A nuclear rotor with two frozen quasiparticles at spin 11: bounds from sums of squares

A rigid core with rotational constants a_k = 3, 4, 12 carries a fixed angular momentum j = (11/2, 0, 9/2). Its energy is Σ a_k (S_k − j_k)², less the constant 333.75. On the 23 states of S = 11, with [S_x, S_y] = iS_z,
H = 3 S_x² + 4 S_y² + 12 S_z² − 33 S_x − 108 S_z.
Bound the lowest eigenvalue E.

Bounds are rounded outwards (lower ones down, upper ones up). Gaps and percentages come from the printed numbers, unless stated otherwise.

A coherent state along the unit vector n has ⟨S_x²⟩ = 115.5 n_x² + 5.5, so ⟨H⟩ = 346.5 n_x² + 462 n_y² + 1386 n_z² − 363 n_x − 1188 n_z + 104.5. At n = (√0.7696, 0, 0.48), E ≤ −198.18. At the unrounded minimum the curvatures of ⟨H⟩/S are 58.541 and 183.59, so harmonic fluctuations would lower its −198.202 by (√183.59 − √58.541)²/4, to −206.900 (uncertified). With m the projection on the unrounded best n, the states m = 10 and 9 lie 121 and 238 above m = 11, and |⟨11|H|9⟩| ≈ 45.3. Mixing m ≥ 9 gives E ≤ −206.658, m ≥ 7 gives E ≤ −207.522, m ≥ 3 gives E ≤ −207.677 and m ≥ −5 gives E ≤ −207.678.

Berezin–Lieb. H is an integral over coherent-state projectors, which resolve the identity, of a function found by S_x → 12 n_x and S_x² → 12·12.5 n_x² − 6. So E is at least that function's minimum on the sphere. The function is 450 n_x² + 600 n_y² + 1800 n_z² − 396 n_x − 1296 n_z − 114. Adding −232.5 (n² − 1) and completing squares, E ≥ −114 + 232.5 − 198²/217.5 − 648²/1567.5 ≥ −329.63.

Real squares. Adding −1.4 times the Casimir S_x² + S_y² + S_z² = 132 gives H − 184.8 = 1.6 S_x² + 2.6 S_y² + 10.6 S_z² − 33 S_x − 108 S_z. Completing each square, E ≥ 184.8 − 16.5²/1.6 − 54²/10.6 ≥ −260.46. Equality would need the sharp values S_x ≈ 10.3, S_y = 0 and S_z ≈ 5.09, against ΔS_y ΔS_z ≥ |⟨S_x⟩|/2 ≈ 5.15.

Complex squares are positive too, and bring in the commutators:
A = 1.46 S_x + 0.36 iS_y − 14.01, A†A = 2.1316 S_x² + 0.1296 S_y² − 40.9092 S_x − 0.5256 S_z + 196.2801,
B = 10.46 S_z − 4.98 iS_y − 53.82, B†B = 24.8004 S_y² + 109.4116 S_z² − 52.0908 S_x − 1125.9144 S_z + 2896.5924.
With −1.54 times the Casimir,
H − 203.28 = 1.46 S_x² + 2.46 S_y² + 10.46 S_z² − 33 S_x − 108 S_z = A†A/1.46 + B†B/10.46 + r S_y² − 14.01²/1.46 − 53.82²/10.46,
where r = 2.46 − 0.36²/1.46 − 4.98²/10.46 ≈ 0.00026 > 0. So E ≥ 203.28 − 14.01²/1.46 − 53.82²/10.46 ≥ −208.08.

Diagonalization gives E ≤ −207.67844, which is about 9.48 below the best coherent state's −198.202. Gaps are shares of that 9.48. The ground state's unrounded moments give ⟨A†A/1.46⟩ ≈ 0.36, ⟨B†B/10.46⟩ ≈ 0.038 and ⟨r S_y²⟩ ≈ 0.0025. The harmonic estimate is too high by 8.2%. The best sums of squares of polynomials of degree d in the spin give these bounds, beside the (uncertified) moments of their dual solutions. Each row has its own certificate, which isn't printed, so d = 1 can beat the rounded squares above.
d | operators | E ≥ | gap | ⟨S_x²⟩ | ⟨S_y²⟩ | ⟨S_z²⟩ | ⟨S_x⟩ | ⟨S_z⟩ | time
1 | 4 | −208.07516 | 4.2% | 93.12 | 10.11 | 28.77 | 9.62 | 5.15 | 20 ms
2 | 9 | −207.67861 | 0.0018% | 93.33 | 9.83 | 28.85 | 9.61 | 5.15 | 50 ms
exact | – | −207.67845 | – | 93.33 | 9.83 | 28.85 | 9.61 | 5.15 | –

For other spins, with the linear terms multiplied by S/11, the energy, that scale and each method's gap are below. The row S = 11 uses the figures above, and the others unrounded ones.
S | E ≤ | scale | Berezin–Lieb | real squares | d = 1 | d = 2
5/2 | 0.97 | 1.98 | 1598% | 580% | 18% | 0.28%
11/2 | −35.11 | 4.64 | 1372% | 562% | 8.4% | 0.027%
11 | −207.67 | 9.48 | 1286% | 557% | 4.2% | 0.0018%
22 | −965.86 | 19.1 | 1247% | 555% | 2.1% | ≤0.01%
44 | −4134.41 | 38.5 | 1227% | 554% | 1.0% | ≤0.01%